A sum of squares for the ionic Hubbard model on a star with three arms

The operator cᵢσ removes an electron of spin σ, with nᵢσ = c†ᵢσcᵢσ and nᵢ = nᵢ↑ + nᵢ↓. Summing over both spins, over all sites and over the bonds 1–2, 1–3, 1–4, H = −Σ t(c†ᵢσcⱼσ + h.c.) + Σ U nᵢ↑nᵢ↓ + Σ ε nᵢ. There are N particles. Enclose the lowest eigenvalue E₀ for
  t = 3; U = 2; ε = −1 on site 1 and 0 elsewhere; N = 5

Bounds are rounded outwards (lower ones down, upper ones up). Unless stated otherwise, percentages come from the rounded numbers as printed.

The aim is to write the energy as a constant plus squares A†A, whose means cannot be negative. H is unchanged by complex conjugation, ↑ ↔ ↓ and the site permutations (2 3 4) and (2 3). Average the ground state over the group that these generate, and write ≃ between operators that then have equal means. Then H ≃ −2n₁↑ − 36c†₁↑c₂↑ + 2n₁↑n₁↓ + 6n₂↑n₂↓. Take
  A₁ = 12c₁↑ − 6c₂↑ − 8c₃↑ − 8c₄↑ + n₁↓c₁↑ − 2n₂↓c₂↑
    A₁†A₁ = 144n₁↑ + 36n₂↑ + 64n₃↑ + 64n₄↑ + 25n₁↑n₁↓ + 28n₂↑n₂↓ − (72c†₁↑c₂↑ + 96c†₁↑c₃↑ + 96c†₁↑c₄↑ − 48c†₂↑c₃↑ − 48c†₂↑c₄↑ − 64c†₃↑c₄↑ + 6n₁↓c†₁↑c₂↑ + 8n₁↓c†₁↑c₃↑ + 8n₁↓c†₁↑c₄↑ + 24n₂↓c†₁↑c₂↑ − 16n₂↓c†₂↑c₃↑ − 16n₂↓c†₂↑c₄↑ + 2n₁↓n₂↓c†₁↑c₂↑ + h.c.) ≃ 144n₁↑ + 164n₂↑ − 528c†₁↑c₂↑ + 320c†₂↑c₃↑ + 25n₁↑n₁↓ + 28n₂↑n₂↓ − 44n₁↑c†₁↓c₂↓ − 48n₂↑c†₁↓c₂↓ + 64n₂↑c†₂↓c₃↓ − 4n₁↑n₂↑c†₁↓c₂↓
  A₂ = 9c†₁↑ + 3c†₂↑ + 4c†₃↑ + 4c†₄↑ − n₁↓c†₁↑ + n₂↓c†₂↑
    A₂†A₂ = 122 − 81n₁↑ − 17n₁↓ − 9n₂↑ + 7n₂↓ − 16n₃↑ − 16n₄↑ + 17n₁↑n₁↓ − 7n₂↑n₂↓ − (27c†₁↑c₂↑ + 36c†₁↑c₃↑ + 36c†₁↑c₄↑ + 12c†₂↑c₃↑ + 12c†₂↑c₄↑ + 16c†₃↑c₄↑ − 3n₁↓c†₁↑c₂↑ − 4n₁↓c†₁↑c₃↑ − 4n₁↓c†₁↑c₄↑ + 9n₂↓c†₁↑c₂↑ + 4n₂↓c†₂↑c₃↑ + 4n₂↓c†₂↑c₄↑ − n₁↓n₂↓c†₁↑c₂↑ + h.c.) ≃ 122 − 98n₁↑ − 34n₂↑ − 198c†₁↑c₂↑ − 80c†₂↑c₃↑ + 17n₁↑n₁↓ − 7n₂↑n₂↓ + 22n₁↑c†₁↓c₂↓ − 18n₂↑c†₁↓c₂↓ − 16n₂↑c†₂↓c₃↓ + 2n₁↑n₂↑c†₁↓c₂↓
  A₃ = c†₁↓c†₂↑ − 4c†₂↑c†₂↓ (a Q condition, as squares of pairs c†c† are called)
    A₃†A₃ = 17 − n₁↓ − 17n₂↑ − 16n₂↓ + n₁↓n₂↑ + 16n₂↑n₂↓ − (4c†₁↓c₂↓ − 4n₂↑c†₁↓c₂↓ + h.c.) ≃ 17 − n₁↑ − 33n₂↑ − 8c†₁↑c₂↑ + n₁↑n₂↓ + 16n₂↑n₂↓ + 8n₂↑c†₁↓c₂↓
  A₄ = c†₁↑c₁↓ + c†₃↑c₁↓ (a G condition, as squares of one-body operators are called)
    A₄†A₄ = 2n₁↓ − n₁↑n₁↓ − n₁↓n₃↑ − (n₁↓c†₁↑c₃↑ + h.c.) ≃ 2n₁↑ − n₁↑n₁↓ − n₁↑n₂↓ − 2n₁↑c†₁↓c₂↓
  (Σn − 5) ≃ −5 + 2n₁↑ + 6n₂↑, whose mean is 0
Let W = A₁†A₁ + 4A₂†A₂ + 15A₃†A₃ + 15A₄†A₄ + 78(Σn − 5), and compare it with the energy term by term:
operator | coefficient in W | in 40H
c†₁↑c₂↑ | −528 + 4·(−198) + 15·(−8) = −1440 | −1440
n₁↑n₁↓ | 25 + 4·17 + 15·(−1) = 78 | 80
n₂↑n₂↓ | 28 + 4·(−7) + 15·16 = 240 | 240
n₁↑ | 144 + 4·(−98) + 15·(−1) + 15·2 + 78·2 = −77 | −80
n₂↑c†₁↓c₂↓ | −48 + 4·(−18) + 15·8 = 0 | 0
n₂↑ | 164 + 4·(−34) + 15·(−33) + 78·6 = 1 | 0
c†₂↑c₃↑ | 320 + 4·(−80) = 0 | 0
n₁↑c†₁↓c₂↓ | −44 + 4·22 + 15·(−2) = 14 | 0
n₂↑c†₂↓c₃↓ | 64 + 4·(−16) = 0 | 0
n₁↑n₂↑c†₁↓c₂↓ | −4 + 4·2 = 4 | 0
n₁↑n₂↓ | 15 + 15·(−1) = 0 | 0
1 | 4·122 + 15·17 + 78·(−5) = 353 | 0
So 40H ≃ W − 353 − 3n₁↑ − n₂↑ + 2n₁↑n₁↓ − 14n₁↑c†₁↓c₂↓ − 4n₁↑n₂↑c†₁↓c₂↓. As ⟨W⟩ ≥ 0 and products of n's have means in [0, 1] and the other terms in [−½, ½], E₀ ≥ (−353 − 3 − 1 − 7 − 2)/40 = −9.15.

For an upper bound, take the state (unnormalized; a ket lists its sites' occupations 0, ↑, ↓ or 2, and its own creation operators stand in the order of those sites, ↑ before ↓):
  2|22↑0⟩ − 2|220↑⟩ + 2|2↑↓↑⟩ − 3|2↓↑↑⟩ − 2|↑220⟩ − 2|↑2↓↑⟩ − 2|↑↓2↑⟩ + 2|↑↓↑2⟩ + 4|↓2↑↑⟩ + 2|↓↑2↑⟩ − 3|022↑⟩ + 2|02↑2⟩ on sites 1, 2, 3 and 4, with ⟨c†₁↑c₂↑⟩ = 11/35, ⟨c†₁↓c₂↓⟩ = 1/7, ⟨c†₁↑c₃↑⟩ = 9/35, ⟨c†₁↓c₃↓⟩ = 13/35, ⟨c†₁↑c₄↑⟩ = ⟨c†₁↓c₄↓⟩ = 1/5, ⟨n₁↑n₁↓⟩ = ⟨n₃↑n₃↓⟩ = 3/10, ⟨n₂↑n₂↓⟩ = 9/14, ⟨n₄↑n₄↓⟩ = 4/35, ⟨n₁↑⟩ = 37/70, ⟨n₁↓⟩ = 41/70
This gives −6·(11/35) − 6·(1/7) − 6·(9/35) − 6·(13/35) − 12·(1/5) = −312/35 from the hopping, 4·(3/10) + 2·(9/14) + 2·(4/35) = 19/7 from the interaction and −37/70 − 41/70 = −39/35 from the site terms. So ⟨H⟩ = −256/35 ≤ −7.3142.

Hence −9.15 ≤ E₀ ≤ −7.3142, a gap of 21% of the energy that the trial state gains by hopping (8.914). Numerically (uncertified) E₀ ≈ −8.5689, so the upper bound has 68% of the slack. Of the unrounded lower bound's slack in the ground state, in shares rounded to add up, the squares in turn hold 10%, 8%, 36%, 9%, and the leftover terms 37%.